The one-dimensional soft-Coulomb model of [H–He–H]⁺

Three electrons on a continuous line repel by w(r) = 1/√(r² + 0.25), in atomic units. Fixed nuclei of charges 1, 2 and 1 at x = −4, 0 and 4 attract each with v(x) = −1/√((x + 4)² + 0.25) − 2/√(x² + 0.25) − 1/√((x − 4)² + 0.25). E is the lowest doublet. Nuclear repulsion is not included.

Bounds, including those on v and orbital energies, are rounded outwards (lower ones down, upper ones up). Gaps come from the printed numbers.

Cutting the line at ±10 with Neumann conditions can only lower E, and v ≥ −0.438 outside. With one, two or three electrons out there, their repulsion dropped and the rest bounded as below, the energy is at least −5.068 − 0.438 = −5.506, −3.185 − 2 × 0.438 = −4.061 or −3 × 0.438 = −1.314. So a lower bound for |x| < 10 holds on the whole line, up to −5.506.

At the nuclei, v(0) = −1/√16.25 − 4 − 1/√16.25 = −4.496 and v(4) = −1/√64.25 − 2/√16.25 − 2 = −2.621. Inside the cuts, orbitals 1 to 6 have energies of at least −3.185, −1.863, −1.833, −1.596, −1.130, −0.833. Dropping w gives E ≥ −2 × 3.185 − 1.863 = −8.233.

A preliminary trial state gives E ≤ −6.34. Bazley's inequality w ≥ P[P(w + c)⁻¹P]⁻¹P − c holds for any projection P and shift c > 0. If P keeps the orbital products with energy under the cutoff −6.34 + 3c, all others stay at or above −6.34, and a finite matrix gives the bound. Projected singly, the pairs in the orbitals (1,1,2), even or odd under exchange, would trade means for harmonic means:
pair | number | ⟨w⟩ | 1/⟨1/(w + 0.2)⟩ − 0.2
(1,1) even | 1 | 1.376 | 1.217
(1,2) odd | 1.5 | 0.382 − 0.026 ≈ 0.356 | 0.309
(1,2) even | 0.5 | 0.382 + 0.026 ≈ 0.408 | 0.321
First order is about −8.233 + 1.376 + 1.5 × 0.356 + 0.5 × 0.408 ≈ −6.119. The cutoff −5.74 keeps 31 doublets and gives −6.436. The best trial state's main configurations in the first eight orbitals have these uncertified weights.
orbitals | energy | in that matrix's lowest state | in the best trial state
(1,1,2) | −2 × 3.185 − 1.863 = −8.233 | 0.8284 | 0.7919
(1,1,4) | −2 × 3.185 − 1.596 = −7.966 | 0.1311 | 0.1278
(1,2,3) | −3.185 − 1.863 − 1.833 = −6.881 | 0.0277 | 0.0507
(1,2,5) | −3.185 − 1.863 − 1.130 = −6.178 | 0.0050 | 0.0086
(1,1,6) | −2 × 3.185 − 0.833 = −7.203 | 0.0057 | 0.0057
(2,4,4) | −1.863 − 2 × 1.596 = −5.055 | left out | 0.0037
(1,3,4) | −3.185 − 1.833 − 1.596 = −6.614 | 0.0010 | 0.0020
all others | – | 0.0011 | 0.0096

Rayleigh–Ritz with walls at ±10 gives upper bounds, and gaps are relative to w's effect, 1.88.
c | cutoff | Neumann states | lower | upper | gap | time
0.2 | −5.74 | 31 | −6.44 | −6.32 | 6.4% | 40 ms
0.5 | −4.84 | 85 | −6.397 | −6.343 | 2.9% | 50 ms
1 | −3.34 | 266 | −6.376 | −6.351 | 1.3% | 90 ms
2 | −0.34 | 1193 | −6.3633 | −6.3563 | 0.37% | 1.1 s
So −6.3633 ≤ E ≤ −6.3563. Removing electrons in turn (the least spin is lowest, by Lieb–Mattis) leaves [H–He–H]²⁺ in [−5.06678, −5.06666], costing 1.28952 to 1.29664, then [H–He–H]³⁺ in [−3.18500, −3.18499], costing 1.88166 to 1.88179.

Moving the three nuclei gives:
spacings | nuclear repulsion | that plus E
3, 3 | 4w(3) + w(6) = 1.4813 | [−5.3200, −5.3105]
3.5, 3.5 | 4w(3.5) + w(7) = 1.2739 | [−5.273, −5.261]
4, 4 | 4w(4) + w(8) = 1.11703 | [−5.2463, −5.2392]
4.5, 4.5 | 4w(4.5) + w(9) = 0.9944 | [−5.249, −5.223]
5.5, 5.5 | 4w(5.5) + w(11) = 0.8151 | [−5.243, −5.216]